Saturation field of competing exchange on the J₁–J₂–J₃ square lattice, J = (−3, 1, 0.5)

Spins 1/2 sit on the infinite J₁–J₂–J₃ square lattice. Its 2D cell has one site (A), and A(1,0) is A shifted by (1,0) cells. Each cell's six bonds form three symmetry classes:
class 1, J₁ = −3: A–A(1,0), A–A(0,1) (first neighbours, making a connected net)
class 2, J₂ = 1: A–A(1,1), A–A(1,−1) (second neighbours, making separate nets)
class 3, J₃ = 0.5: A–A(2,0), A–A(0,2) (third neighbours, making separate nets)
H = Σ J Sᵢ·Sⱼ − h Σ Sᶻᵢ counts each bond once, with ħ = 1. Bound h*, the least h at which the fully polarized state is a ground state.

Bounds are rounded outwards (lower ones down, upper ones up), and a tiny safety margin can shift even round values. Gaps and percentages come from the printed bounds.

Let p₁, p₂, p₃ average the singlet projector Π = 1/4 − S·S by class, and n average ν = 1/2 − Sᶻ. A cell's energy exceeds the polarized state's by 6p₁ − 2p₂ − p₃ + hn. Since 0 ≤ Πᵢⱼ ≤ νᵢ + νⱼ, and the antiferromagnetic couplings sum to 6 at A, h* ≤ 6.

A magnon is one flipped spin in a Bloch wave.

Each of these optimized states lies below the polarized one for h under its entry, by interval arithmetic.
state | h* ≥
one magnon, with Bloch phases (0°, 60°) per cell | 0.250
two magnons over 3000 nearby relative positions, with Bloch phases (0°, 0°) per cell | 0.297
three magnons over 9000 nearby relative positions, with Bloch phases (0°, 180°) per cell | 0.281
four magnons over 12000 nearby relative positions, with Bloch phases (0°, 0°) per cell | 0.304

Spread the coefficients of 6p₁ − 2p₂ − p₃ + hn over a cluster to make an operator W, perhaps with added terms whose weights cancel over equivalent places. If W ≥ 0, then summing its symmetry copies shows that no state lies below the polarized one, so h* ≤ h. Here are six of 50 clusters tried with tuned weights, each the best trade-off of bound and simplicity in its size range, except V, picked as a weaker contrast:
I, A with four of its twelve neighbours: A, A(1,0), A(−1,0), A(0,1), A(0,−1)
II, a square with four of its 24 neighbours: A, A(1,0), A(1,2), A(0,2), A(0,1), A(1,1), A(−1,1), A(2,1)
III, a tetrahedron with six of its 20 neighbours: A, A(1,0), A(0,−1), A(1,−1), A(−1,−1), A(0,−2), A(−1,0), A(1,−2), A(0,1), A(2,−1)
IV, A with eleven of its twelve neighbours: A, A(−1,0), A(1,0), A(0,1), A(0,−1), A(−1,1), A(−1,−1), A(−2,0), A(1,1), A(1,−1), A(0,2), A(0,−2)
V, a tetrahedron with eight of its 21 neighbours: A, A(2,0), A(1,1), A(1,−1), A(0,1), A(0,−1), A(2,1), A(2,−1), A(−1,0), A(3,0), A(1,2), A(1,−2)
VI, A with its twelve neighbours: A, A(1,0), A(−1,0), A(0,1), A(0,−1), A(1,1), A(1,−1), A(−1,1), A(−1,−1), A(2,0), A(−2,0), A(0,2), A(0,−2)
The table has the best h at which a search by Newton's method certified each, to 0.001, with the number of free weights in brackets.
cluster | sites | equal weights | tuned weights | added pair terms | added three-site terms | gap relative to 0.304 | seconds
I | 5 | 1.251 | 0.626 (1) | none free | none free | 106% | 0.6
II | 8 | 1.479 | 0.562 (7) | 0.552 (19) | 0.533 (52) | 75% | 7
III | 10 | 1.224 | 0.533 (18) | 0.529 (54) | not run | 74% | 26
IV | 12 | 0.973 | 0.508 (27) | 0.505 (87) | not run | 66% | 87
V | 12 | 1.350 | 1.018 (5) | 0.955 (15) | not run | 214% | 31
VI | 13 | 0.782 | 0.491 (9) | 0.490 (25) | not run | 61% | 58

At h = 0.5, number the sites of VI from 1 to 13 and share out these weights evenly:
Π, class 1, total 6: 3.19 over 1–2, 1–3, 1–4, 1–5; 1.87 over 2–6, 2–7, 3–8, 3–9, 4–6, 4–8, 5–7, 5–9; 0.94 over 2–10, 3–11, 4–12, 5–13
Π, class 2, total −2: −0.63 over 1–6, 1–7, 1–8, 1–9; −0.77 over 2–4, 2–5, 3–4, 3–5; −0.6 over 6–10, 6–12, 7–10, 7–13, 8–11, 8–12, 9–11, 9–13
Π, class 3, total −1: −0.31 over 1–10, 1–11, 1–12, 1–13; −0.37 over 2–3, 4–5; −0.32 over 6–7, 6–8, 7–9, 8–9
ν, total 0.5: −0.04 over 1; 0.06 over 2, 3, 4, 5; 0.34 over 6, 7, 8, 9; 0.14 over 10, 11, 12, 13
With 1 to 6 flipped spins, W's lowest levels are 0.0022, 0.0033, 0.0027, 0.0023, 0.0017, 0.011, and no other sector of flipped spins goes below the least of them. Interval Cholesky factorization proves W ≥ 0.0016 outside the polarized state, where it vanishes, so h* ≤ 0.5. The table's 0.491 comes from a separate certificate at that h, with the weights tuned to seven decimals.

The best upper bound is the table's entry for VI with added pair terms, whose certificate isn't printed. So 0.304 ≤ h* ≤ 0.490. Cluster VI closes 97% of the distance from 6 to 0.304. The softest single magnon found would put the threshold at 0.250, which the state of four magnons proves too low by at least 0.054.